A lower bound worked in full for HAlCH with its H1–C–Al–H2 dihedral at 120°, (3e, 3o)

The model geometry is planar Cs, with these bond lengths in Å: Al–C 1.84; C–H1 1.10; Al–H2 1.59. Angles: H1–C–Al 145°, H2–Al–C 132°. Dihedral: H1–C–Al–H2 180°. From there the two halves turn rigidly about Al–C, until the dihedral H1–C–Al–H2 is 120°. H is the Coulomb Hamiltonian of 3 electrons in the 3 natural orbitals of a doublet CASSCF/cc-pVDZ solution, with 9 inner orbitals kept full.

Orbitals (main atomic weights):
1: π(Al–C); C 2p 45%, Al 3p 36%
2: C 2p
3: π*(Al–C); C 2p 51%, Al 3p 29%

With E_pq = Σ_σ a†_pσ a_qσ, and leaving out the constant energy of the nuclei and inner orbitals, H = Σ h_pq E_pq + ½ Σ (pq|rs)(E_pq E_rs − δ_qr E_ps). The integrals below, rounded to whole millihartrees (mEh), define this finite model, whose lower bounds say nothing about the continuum. Those not related to them by permutation symmetry are zero.
h₁₁ = −956, h₂₂ = −1066, h₃₃ = −829, h₁₂ = 11, h₁₃ = 173, h₂₃ = 2
(11|11) = 343, (22|22) = 506, (33|33) = 352, (11|22) = 347, (11|33) = 340, (22|33) = 344
(12|12) = 17, (13|13) = 125, (23|23) = 14
(11|12) = −2, (11|13) = −46, (12|13) = 5, (12|22) = −8, (12|23) = −12, (12|33) = −1, (13|22) = −127, (13|23) = 2, (13|33) = −39, (22|23) = −4, (23|33) = −1

Enclose its lowest doublet energy E by a trial state and a certificate short enough to check.

Energy bounds are rounded outwards (lower ones down, upper ones up), and floors on eigenvalues and the certificate's constant are rounded down. Gaps come from the printed energies.

The determinant Φ with occupations |210⟩ has E₀ = 2h₁₁ + h₂₂ + (11|11) + 2(11|22) − (12|12) = −1958. These orthogonal functions have its spin:
E₃₁²Φ/2, with coupling to Φ (13|13) = 125, lies −2h₁₁ + 2h₃₃ − (11|11) + (33|33) − 2(11|22) + 2(22|33) + (12|12) − (23|23) = 260 above it
E₂₁E₃₂Φ, with squared norm 2 and coupling to Φ −h₁₃ − (11|13) + 2(12|23) − (13|22) = −24
On Φ and these, H − E₀ has the lower triangle [0; 125, 260; −24, 5, 171]. The coefficients 1, −0.4, 0.09 give E ≤ −1958 − 61.6949/1.1762 ≤ −2010.45. Full CI, which is numerically exact, gives E ≤ −2012.950, so the correlation energy E₀ − E is 54.950 mEh.

On 3 electrons, H is a sum over pairs of K = (h + h′)/2 + v, where h and h′ act on the pair's two electrons and v is their repulsion. A doublet has on average 1.5 singlet and 1.5 triplet pairs. Each costs at least K's lowest eigenvalue for its spin (the D condition). The normalized pair 11 has 2×(−956)/2 + 343 = −613.0, and 12 has (−956 − 1066)/2 + 347 ± 17. Here are K's blocks, as rounded lower triangles, each with a floor on its eigenvalues that was proved by exact elimination.
Singlet 11, 12, 13, 22, 23, 33: [−613.0; 4.9, −647.0; 57.3, 6.0, −427.5; 17.0, −3.5, −17.0, −560.0; 7.1, −52.5, 6.5, −4.2, −589.5; 125.0, 2.8, 67.2, 14.0, 0, −477.0] ≥ −691.4
Triplet 12, 13, 23: [−681.0; −4.0, −677.5; 28.5, 2.5, −617.5] ≥ −693.3
So E ≥ −1.5×691.4 − 1.5×693.3 ≥ −2077.1, a gap of 117% of the correlation energy.

Holes give the Q condition. The full shell has the Fock elements F₁₁ = −956 + 343 + 2×347 − 17 + 2×340 − 125 = 619, F₂₂ = −1066 + 506 + 2×347 − 17 + 2×344 − 14 = 791, F₃₃ = −829 + 352 + 2×340 − 125 + 2×344 − 14 = 752, F₁₂ = −3, F₁₃ = −154 and F₂₃ = −8, and the energy tr(h + F) = −689. Its 3 holes have −F for h and the same repulsion, and form 1.5 singlet and 1.5 triplet pairs.
Singlet 11, 12, 13, 22, 23, 33: [−276.0; −0.7, −341.0; 43.8, 9.0, −220.5; 17.0, −9.2, −17.0, −285.0; 7.1, −62.0, 2.5, 0, −413.5; 125.0, 2.8, 53.7, 14.0, 4.2, −400.0] ≥ −479.8
Triplet 12, 13, 23: [−375.0; −1.0, −470.5; 38.0, −1.5, −441.5] ≥ −470.6
So E ≥ −689 − 1.5×479.8 − 1.5×470.6 = −2114.6, a gap of 185%.

Subtracting squares first does better. Let γ_pq = ⟨E_pq⟩ and Γ_pq,rs = Σ_στ ⟨a†_pσ a†_qτ a_sτ a_rσ⟩ = Γ_qp,sr = Γ_rs,pq in a real state, so that ⟨H⟩ = Σ h_pq γ_pq + ½ Σ (pr|qs) Γ_pq,rs. ‖B‖² is ⟨B†B⟩ summed over any spin components, and P†_pq = a†_p↑a†_q↓ + a†_q↑a†_p↓ (one term if p = q).
s₁ = ‖P†₁₃ + 0.7P†₁₁ + 0.3P†₃₃ + 0.05P†₁₂‖² = 2.585 − 1.4925γ₁₁ − 0.0025γ₂₂ − 1.09γ₃₃ − 0.07γ₁₂ − 2γ₁₃ − 0.1γ₂₃ + 0.245Γ₁₁,₁₁ + 0.0025Γ₁₂,₁₂ + 0.0025Γ₁₂,₂₁ + Γ₁₃,₁₃ + Γ₁₃,₃₁ + 0.045Γ₃₃,₃₃ + 0.07Γ₁₁,₁₂ + 1.4Γ₁₁,₁₃ + 0.21Γ₁₁,₃₃ + 0.1Γ₁₂,₁₃ + 0.1Γ₁₂,₃₁ + 0.03Γ₁₂,₃₃ + 0.6Γ₁₃,₃₃
s₂ = ‖P†₁₁ + 0.43P†₃₃ + 0.15P†₂₂ + 0.03P†₂₃‖² = 1.2092 − γ₁₁ − 0.0234γ₂₂ − 0.1858γ₃₃ − 0.0348γ₂₃ + 0.5Γ₁₁,₁₁ + 0.01125Γ₂₂,₂₂ + 0.0009Γ₂₃,₂₃ + 0.0009Γ₂₃,₃₂ + 0.09245Γ₃₃,₃₃ + 0.15Γ₁₁,₂₂ + 0.06Γ₁₁,₂₃ + 0.43Γ₁₁,₃₃ + 0.009Γ₂₂,₂₃ + 0.0645Γ₂₂,₃₃ + 0.0258Γ₂₃,₃₃
s₃ = ‖P†₁₂ − 0.48P†₂₂ − 0.43P†₂₃‖² = 2.6002 − γ₁₁ − 1.4153γ₂₂ − 0.1849γ₃₃ + 0.96γ₁₂ + 0.86γ₁₃ − 0.4128γ₂₃ + Γ₁₂,₁₂ + Γ₁₂,₂₁ + 0.1152Γ₂₂,₂₂ + 0.1849Γ₂₃,₂₃ + 0.1849Γ₂₃,₃₂ − 0.96Γ₁₂,₂₂ − 0.86Γ₁₂,₂₃ − 0.86Γ₁₂,₃₂ + 0.4128Γ₂₂,₂₃
s₄ = ‖P†₂₂ + 0.41P†₁₂ − 0.17P†₂₃‖² = 1.394 − 0.1681γ₁₁ − 1.197γ₂₂ − 0.0289γ₃₃ − 0.82γ₁₂ + 0.1394γ₁₃ + 0.34γ₂₃ + 0.1681Γ₁₂,₁₂ + 0.1681Γ₁₂,₂₁ + 0.5Γ₂₂,₂₂ + 0.0289Γ₂₃,₂₃ + 0.0289Γ₂₃,₃₂ + 0.82Γ₁₂,₂₂ − 0.1394Γ₁₂,₂₃ − 0.1394Γ₁₂,₃₂ − 0.34Γ₂₂,₂₃
s₅ = ‖P†₁₁ − 0.83P†₁₃ + 0.43P†₃₃ − 0.16P†₁₂‖² = 2.6139 − 1.7145γ₁₁ − 0.0256γ₂₂ − 0.8738γ₃₃ + 0.32γ₁₂ + 2.3738γ₁₃ − 0.2656γ₂₃ + 0.5Γ₁₁,₁₁ + 0.0256Γ₁₂,₁₂ + 0.0256Γ₁₂,₂₁ + 0.6889Γ₁₃,₁₃ + 0.6889Γ₁₃,₃₁ + 0.09245Γ₃₃,₃₃ − 0.32Γ₁₁,₁₂ − 1.66Γ₁₁,₁₃ + 0.43Γ₁₁,₃₃ + 0.2656Γ₁₂,₁₃ + 0.2656Γ₁₂,₃₁ − 0.1376Γ₁₂,₃₃ − 0.7138Γ₁₃,₃₃
s₆ = ‖P†₂₂ − 0.12P†₁₁ − 0.05P†₃₃‖² = 1.0169 − 0.0144γ₁₁ − γ₂₂ − 0.0025γ₃₃ + 0.0072Γ₁₁,₁₁ + 0.5Γ₂₂,₂₂ + 0.00125Γ₃₃,₃₃ − 0.12Γ₁₁,₂₂ + 0.006Γ₁₁,₃₃ − 0.05Γ₂₂,₃₃

In ⟨H⟩ − 72.1s₁ − 97s₂ − 15s₃ − 5.2s₄ − 7s₅ − 9.2s₆, these coefficients change:
constant: −2.585×72.1 − 1.2092×97 − 2.6002×15 − 1.394×5.2 − 2.6139×7 − 1.0169×9.2 ≥ −377.58
γ₁₁: −956 + 1.4925×72.1 + 97 + 15 + 0.1681×5.2 + 1.7145×7 + 0.0144×9.2 ≈ −723.38
γ₂₂: −1066 + 0.0025×72.1 + 0.0234×97 + 1.4153×15 + 1.197×5.2 + 0.0256×7 + 9.2 ≈ −1026.72
γ₃₃: −829 + 1.09×72.1 + 0.1858×97 + 0.1849×15 + 0.0289×5.2 + 0.8738×7 + 0.0025×9.2 ≈ −723.33
γ₁₂: 22 + 0.07×72.1 − 0.96×15 + 0.82×5.2 − 0.32×7 ≈ 14.67
γ₁₃: 346 + 2×72.1 − 0.86×15 − 0.1394×5.2 − 2.3738×7 ≈ 459.96
γ₂₃: 4 + 0.1×72.1 + 0.0348×97 + 0.4128×15 − 0.34×5.2 + 0.2656×7 ≈ 20.87
Γ₁₁,₁₁: 171.5 − 0.245×72.1 − 0.5×97 − 0.5×7 − 0.0072×9.2 ≈ 101.77
Γ₁₂,₁₂: 347 − 0.0025×72.1 − 15 − 0.1681×5.2 − 0.0256×7 ≈ 330.77
Γ₁₂,₂₁: 17 − 0.0025×72.1 − 15 − 0.1681×5.2 − 0.0256×7 ≈ 0.77
Γ₁₃,₁₃: 340 − 72.1 − 0.6889×7 ≈ 263.08
Γ₁₃,₃₁: 125 − 72.1 − 0.6889×7 ≈ 48.08
Γ₂₂,₂₂: 253 − 0.01125×97 − 0.1152×15 − 0.5×5.2 − 0.5×9.2 ≈ 242.98
Γ₂₃,₂₃: 344 − 0.0009×97 − 0.1849×15 − 0.0289×5.2 ≈ 340.99
Γ₂₃,₃₂: 14 − 0.0009×97 − 0.1849×15 − 0.0289×5.2 ≈ 10.99
Γ₃₃,₃₃: 176 − 0.045×72.1 − 0.09245×97 − 0.09245×7 − 0.00125×9.2 ≈ 163.13
Γ₁₁,₁₂: −4 − 0.07×72.1 + 0.32×7 ≈ −6.81
Γ₁₁,₁₃: −92 − 1.4×72.1 + 1.66×7 = −181.32
Γ₁₁,₂₂: 17 − 0.15×97 + 0.12×9.2 ≈ 3.55
Γ₁₁,₂₃: 10 − 0.06×97 = 4.18
Γ₁₁,₃₃: 125 − 0.21×72.1 − 0.43×97 − 0.43×7 − 0.006×9.2 ≈ 65.08
Γ₁₂,₁₃: −0.1×72.1 − 0.2656×7 ≈ −9.07
Γ₁₂,₂₂: −16 + 0.96×15 − 0.82×5.2 ≈ −5.86
Γ₁₂,₂₃: −24 + 0.86×15 + 0.1394×5.2 ≈ −10.38
Γ₁₂,₃₁: 10 − 0.1×72.1 − 0.2656×7 ≈ 0.93
Γ₁₂,₃₂: −254 + 0.86×15 + 0.1394×5.2 ≈ −240.38
Γ₁₂,₃₃: 4 − 0.03×72.1 + 0.1376×7 ≈ 2.8
Γ₁₃,₃₃: −78 − 0.6×72.1 + 0.7138×7 ≈ −116.26
Γ₂₂,₂₃: −8 − 0.009×97 − 0.4128×15 + 0.34×5.2 ≈ −13.3
Γ₂₂,₃₃: 14 − 0.0645×97 + 0.05×9.2 ≈ 8.2
Γ₂₃,₃₃: −2 − 0.0258×97 ≈ −4.5
Sharing each, unrounded, among its equal moments gives new integrals, and a new K.
Singlet 11, 12, 13, 22, 23, 33: [−519.84; 0.37, −543.52; 34.41, 1.15, −412.20; 3.55, 1.04, −16.97, −540.76; 2.96, −10.39, 4.67, −2.02, −523.04; 65.08, 1.98, 80.41, 8.20, 4.19, −397.07] ≥ −547.99
Triplet 12, 13, 23: [−545.05; 0.22, −508.35; 0.01, 0.67, −545.02] ≥ −545.06
So E ≥ −377.58 − 1.5×547.99 − 1.5×545.06 ≥ −2017.16, a gap of 7.7%, and with the short trial state −2017.16 ≤ E ≤ −2010.45.

What each square buys, with the weights optimized afresh each time:
square | E ≥ with those up to it | E ≥ with all but it
s₁ | −2038.6 | −2069.5
s₂ | −2028.4 | −2033.0
s₃ | −2019.4 | −2026.9
s₄ | −2017.8 | −2017.7
s₅ | −2017.4 | −2017.8
s₆ | −2017.2 | −2017.4

A semidefinite program over all squares of aa, a†a† and a†a (DQG) certifies −2015.62 (a gap of 4.9%, in 0.01 s). Adding T1 and T2′, the sums of two squares of cubic operators whose three-electron terms cancel, gives −2012.951 (exact but for rounding).